Lowest energy at 3/2 flux quanta per cell in an oblique lattice with plane group p1

A spinless charge in the infinite plane has H = (−i∇ − A)² + V, with

V = 0.2 C₁ + 0.2 C₂ + 0.1 C₃
C₁ = cos x
C₂ = cos y
C₃ = sin(x + y)

The coordinates are the phases bᵢ·r of the cell's reciprocal basis, so ∇² = ∂x² + 0.5∂x∂y + 1.25∂y², with energies in units of ħ²b₁²/2m. Reciprocal vectors G = (h, j) have integer entries, and |G|² = h² + 0.5hj + 1.25j². Lengths are in units of 1/b₁. The field B = curl A is uniform, and B times the cell's area is 2π × 3/2. Bound the bottom E₀ of the spectrum.

Bounds are rounded outwards (lower ones down, upper ones up) unless marked ≈, and the factors exp(−X/2) and √(1 − exp(−X)) below are rounded up. Percentages come from the printed numbers.

The cell's area is 4π²/√1.1875, so B ≈ 0.2601526, and without V the Landau levels are (2n + 1)B. Term by term V ≥ −(0.2×1 + 0.2×1 + 0.1×1) = −0.5, and subdividing the cell proves V ≥ v = −0.441. Hence E₀ ≥ B + v ≥ −0.181. By the diamagnetic inequality, E₀ is also at least its value with no field, which plane waves put above −0.038. To mix the two, let K = (−i∇ − A)² ≥ B and write H = 0.7K + (0.3K + V). The bracket is at least the bottom of −0.3∇² + V, which plane waves put above −0.114. So E₀ ≥ 0.7B − 0.114 ≥ 0.068, better than either.

Let P project on the lowest Landau level. It turns a wave exp(iG·r) into exp(−X/2) times a unitary, with X = |G|²/2B. These are the waves of V and V²:

wave | G² | sum of coefficients' sizes ≤ | X | exp(−X/2) ≤
C₁ | 1 | 1 | 1.92 | 0.383
C₂ | 1.25 | 1 | 2.402 | 0.301
C₃ | 2.75 | 1 | 5.29 | 0.072
C₄ = sin x | 1 | 1 | 1.92 | 0.383
C₅ = sin y | 1.25 | 1 | 2.402 | 0.301
C₆ = cos(x − y) | 1.75 | 1 | 3.36 | 0.187
C₇ = cos(x + y) | 2.75 | 1 | 5.29 | 0.072
C₈ = cos 2x | 4 | 1 | 7.69 | 0.022
C₉ = cos 2y | 5 | 1 | 9.61 | 0.009
C₁₀ = sin(2x + y) | 6.25 | 1 | 12.0 | 0.003
C₁₁ = sin(x + 2y) | 7 | 1 | 13.5 | 0.002
C₁₂ = cos(2x + 2y) | 11 | 1 | 21.1 | 0.001

So ‖PVP‖ ≤ 0.2×0.383 + 0.2×0.301 + 0.1×0.072 = 0.144. Each wave leaks out of the level with amplitude √(1 − exp(−X)), so the squared coupling to higher levels is at most (0.2×0.924 + 0.2×0.954 + 0.1×0.998)² ≤ 0.2261. It's also at most ‖PV²P‖, and
V² = 0.045 + 0.02 C₄ + 0.02 C₅ + 0.04 C₆ + 0.04 C₇ + 0.02 C₈ + 0.02 C₉ + 0.02 C₁₀ + 0.02 C₁₁ − 0.005 C₁₂
makes that at most 0.045 + 0.02×0.383 + 0.02×0.301 + 0.04×0.187 + 0.04×0.072 + 0.02×0.022 + 0.02×0.009 + 0.02×0.003 + 0.02×0.002 + 0.005×0.001 ≤ 0.0698. The two blocks of H are at least B − 0.144 ≥ 0.1161 and 3B + v ≥ 0.3394. The 2×2 matrix with that diagonal and squared coupling 0.0698 gives E₀ ≥ −0.060, which is no improvement. From above, the level's Gaussian state damps each wave by exp(−X). Centred at (1, 1)π, where C₁ ≈ −1.00, C₂ ≈ −1.00 and C₃ ≈ 0, it gives E₀ ≤ 0.213.

The unitaries for (1, 0) and (0, 1) commute up to exp(±2πi × 2/3), so they reduce to 3×3 clock and shift matrices, times phases exp(iθ₁) and exp(iθ₂). Now let P keep N levels. At each θ, Ritz's method gives an upper bound. Any E < (2N + 1)B + v is a lower one if no eigenvalue falls below it on subtracting [PV²P − (PVP)²]/[(2N + 1)B + v − E] (Schur). The best state's energy is stationary in θ, so a grid of half-spacing δ misses it by at most ½Σ|V(G)|(|h| + |j|)²δ² ≈ 0.400δ², an allowance that the lower bounds include.

N | (2N + 1)B + v | E₀ ≥ | E₀ ≤ | width/(B − E₀) | allowance for θ | time
1 | 0.34 | 0.038 | 0.166 | 108% | 0.0014 | 0.2 s
2 | 0.86 | 0.116 | 0.166 | 42% | 0.0014 | 0.2 s
4 | 1.90 | 0.1388 | 0.1468 | 6.7% | 0.00015 | 0.5 s
8 | 3.98 | 0.14127 | 0.14169 | 0.35% | 1.7×10⁻⁵ | 0.9 s
20 | 10.23 | 0.141347 | 0.141365 | 0.015% | 1.7×10⁻⁵ | 2.5 s

So 0.141347 ≤ E₀ ≤ 0.141365, and the lattice lowers the energy by between 0.118787 and 0.118806. The lowest level's upper bound alone finds 79% of the proved 0.118787. At other fields:

flux quanta | B | E₀ | B − E₀
0 | 0 | [−0.038, −0.037] | [0.037, 0.038]
1 | 0.1734 | [0.069, 0.070] | [0.103, 0.105]
3/2 | 0.2601526 | [0.141347, 0.141365] | [0.118787, 0.118806]
4 | 0.6937 | [0.486, 0.487] | [0.206, 0.208]